Certified correlations of the spin-1 Heisenberg sawtooth chain

Each cell n ∈ ℤ has spins aₙ and bₙ of length 1 (ħ = 1), and

H = Σₙ [aₙ·bₙ + bₙ·aₙ₊₁ + 2 aₙ·aₙ₊₁].

Bound the mean of O = aₙ·aₙ₊₁, averaged over n, in every ground state, and then other correlations.

Bounds are rounded outwards (lower ones down, upper ones up). Widths come from the printed bounds.

The spectrum of O runs from −2 to 1. A matrix-product state of bond dimension χ = 48 has energy at most U = −3.1377 per cell. A ground state of H is a trial state for H + tΣₙO, so if that operator's energy is at least L(t), then t⟨O⟩ ≥ L(t) − U.

For t = 2, that operator is the sum of the translates of

K = 0.39 a₁·b₁ + 0.61 a₂·b₂ + 0.61 b₁·a₂ + 0.39 b₂·a₃ + 2 a₁·a₂ + 2 a₂·a₃.

The lowest sectors of K begin at −6.161 for total spin 1, −6.156 for 2 and −6.1752 for 3. So ⟨O⟩ ≥ (−6.176 + 3.1377)/2 ≥ −1.520.

For t = −1, take

K = 0.35 a₁·b₁ + 0.65 a₂·b₂ + 0.65 b₁·a₂ + 0.35 b₂·a₃ + 0.5 a₁·a₂ + 0.5 a₂·a₃.

The lowest sectors of K begin at −2.329 for total spin 0, −2.469 for 1 and −2.331 for 2. So ⟨O⟩ ≤ (−2.469 + 3.1377)/(−1) ≤ −0.668.

Averaged over translations, any state's density matrix on the consecutive sites a₁, b₁, a₂, b₂, a₃, b₃, a₄ (written a₁…a₄) has equal marginals on its first and last five spins. Minimizing the energy over all such matrices, at round values of t picked with hindsight from the optimization below, gives:

t | L(t) | ⟨O⟩
−1 | −2.353 | ≤ −0.784
−0.5 | −2.689 | ≤ −0.897
−0.2 | −3.0149 | ≤ −0.614
2 | −6.122 | ≥ −1.493
5 | −10.567 | ≥ −1.486
10 | −18.039 | ≥ −1.491

With t optimized for each side, and shown rounded, the interval closes as follows. Each row rests on separate certificates, which are not printed. At infinite t, H drops out, which leaves a bound on O alone, such as an end of its spectrum. Widths are fractions of the operator's spectral range.

best cluster tried of each length, by L(0) | L(0) | best t (lower, upper) | ⟨O⟩ | width | time
a₁b₁a₂ | −4.00001 | ∞, −1.5 | −2 to −0.425 | 53% | 0.04 s
a₁…b₂ | −4.00001 | ∞, −1.046 | −2 to −0.586 | 47% | 0.05 s
a₁…a₃ | −3.303 | 4.19, −0.638 | −1.487 to −0.864 | 21% | 0.08 s
a₁…b₃ | −3.296 | 3.98, −0.626 | −1.486 to −0.870 | 21% | 0.2 s
a₁…a₄ | −3.273 | 3.8, −0.5806 | −1.486 to −0.904 | 19% | 1 s

Without any U, a₁…a₄ allows −1.501 to 1; with U = −2.24999 (χ = 1), −1.501 to 0.080; with U = −2.95 (χ = 2), −1.501 to −0.631; with U = −3.068 (χ = 4), −1.498 to −0.793; with U = −3.106 (χ = 8), −1.492 to −0.851.

The same method bounds other means. The last two columns, from the density matrix that gives L(0) and from the trial state, are uncertified.

operator | spectral range | proved on a₁…a₄ | width | at L(0) | trial state
aₙ·bₙ | 3 | −1.125 to 0.404 | 51% | −0.323 | −0.430
aₙ·aₙ₊₁ | 3 | −1.486 to −0.904 | 19% | −1.314 | −1.139
(aₙ·bₙ)² | 3 | 1.010 to 2.037 | 34% | 1.360 | 1.344
bₙ·bₙ₊₁ | 3 | −1.438 to 1 | 81% | −0.656 | −0.312
aₙ·bₙ₊₁ | 3 | −0.616 to 0.938 | 52% | 0.442 | 0.432
aₙ·aₙ₊₂ | 3 | −0.031 to 1 | 34% | 0.706 | 0.436
bₙ·bₙ₊₂ | 3 | −1.991 to 1 | 99.7% | −0.576 | −0.855
aₙ·bₙ₊₂ | 3 | −1.472 to 0.765 | 75% | −0.546 | −0.147

The signs of ⟨aₙ·bₙ⟩, ⟨bₙ·bₙ₊₁⟩, ⟨aₙ·bₙ₊₁⟩, ⟨aₙ·aₙ₊₂⟩, ⟨bₙ·bₙ₊₂⟩ and ⟨aₙ·bₙ₊₂⟩ stay open.